Relaxation rate of a birth–death process with stimulated and spontaneous emission

A count n = 0, 1, 2, … rises by one at rate b(n) = 0.1n(n − 1) + 4(n + 1) (pairwise autocatalysis + stimulated and spontaneous emission) and falls by one at rate d(n) = 0.5n(n + 6) + 40n/(n² + 36) (recombination with an excess partner + substrate-inhibited removal). Bound the generator's gap Δ, with no cut-off on n.

Bounds are rounded outwards (lower ones down, upper ones up), and the constant B in Hardy's inequality is rounded up. Percentages come from the printed bounds.

For any observable f, the differences f(n+1) − f(n) decay under a tridiagonal matrix whose row n is −d(n), a(n) = b(n) + d(n+1), −b(n+1). Constants drop out, so its lowest level is Δ. A positive trial vector with successive ratios v(n) gives Chen's Barta-type bound Δ ≥ inf κ(n), κ = a(n) − d(n)/v(n−1) − b(n+1)v(n).
With v = 1, κ = (8n⁵ + 11n⁴ + 574n³ − 189n² + 9896n + 7740)/[10(n² + 36)(n² + 2n + 37)], and runs 43/74, 1.22, 53/30, 2.31, 2.90, 3.55, …. Its least value is at n = 0, so Δ ≥ 43/74.

From π(n+1)/π(n) = b(n)/d(n+1), the equilibrium π runs 0.239, 0.209, 0.167, 0.126, 0.091, 0.063, 0.041, 0.026, 0.016, 0.0095, 0.0054, 0.0030, …, with median 2. Hardy's inequality gives Δ ≥ 1/(4B), where B is the largest product of a tail's probability and the resistance Σ1/(πb) between it and the median. From the unrounded π, the largest on each side are 0.2394 × 1.642 for n ≤ 0 and 0.2580 × 0.9673 for n ≥ 4. So Δ ≥ 1/(4 × 0.394) ≥ 0.634.

To force κ ≥ x, take p(n) = b(n+1)v(n) from the pivots p(n) = a(n) − x − b(n)d(n)/p(n−1). Long values of b, d and a are shown to five digits, but used unrounded:
n | b | d | a | p at x = 2.34, rounded down | at 2.35, up
0 | 4 | 0 | 635/74 | 6.241 | 6.232
1 | 8 | 339/74 | 18 | 9.787 | 9.77
2 | 12.2 | 10 | 851/30 | 13.56 | 13.53
3 | 16.6 | 97/6 | 2579/65 | 17.54 | 17.5
4 | 21.2 | 300/13 | 51.979 | 21.74 | 21.68
5 | 26 | 3755/122 | 196/3 | 26.18 | 26.08
6 | 31 | 118/3 | 2713/34 | 30.87 | 30.7
7 | 36.2 | 1659/34 | 95.4 | 35.84 | 35.52
8 | 41.6 | 59.2 | 112.18 | 41.12 | 40.5
9 | 47.2 | 1835/26 | 11062/85 | 46.78 | 45.54
10 | 53 | 1410/17 | 149.30 | 52.99 | 50.43
11 | 59 | 96.303 | 509/3 | 60.1 | 54.65
12 | 65.2 | 332/3 | 191.24 | 68.83 | 56.86
13 | 71.6 | 10335/82 | 214.01 | 80.56 | 52.96
14 | 78.2 | 4130/29 | 238.00 | – | 25.37
15 | 85 | 159.80 | 19213/73 | – | −274.5
As p(13) ≥ b(14), continue with v = 1. Then κ(14 + j) − 2.34 ≥ (20j⁵ + 1369j⁴ + 38782j³ + 562957j² + 4164052j + 12481368)/[25(j² + 30j + 261)(j² + 28j + 232)] ≥ 0, so Δ ≥ 2.34. The pivot −274.5 shows that a finite block has a level at or below 2.35, so Δ ≤ 2.35.

The same two tests, with x optimized:
pivots kept | tail v | Δ ≥ | Δ ≤ | width over the best upper bound | seconds
3 | 1 | 1.30 | 4.33 | 129% | 0.2
6 | 1 | 1.99 | 2.87 | 38% | 0.2
9 | 1 | 2.280 | 2.48 | 8.5% | 0.2
13 | 1 | 2.3408 | 2.357 | 0.69% | 0.2
16 | 1 | 2.34421 | 2.3461 | 0.081% | 0.2
19 | 1 | 2.34452 | 2.34469 | 0.0073% | 0.2
22 | 1 | 2.34454 | 2.34456 | <0.001% | 0.2

So 2.34454 ≤ Δ ≤ 2.34456, a width of under 0.001% of the upper bound. Hardy reaches 27% of that bound, and v = 1 reaches 25%. The test function n has ⟨b⟩/Var n ≈ 14.4/5.42, about 1.13 times that bound (uncertified).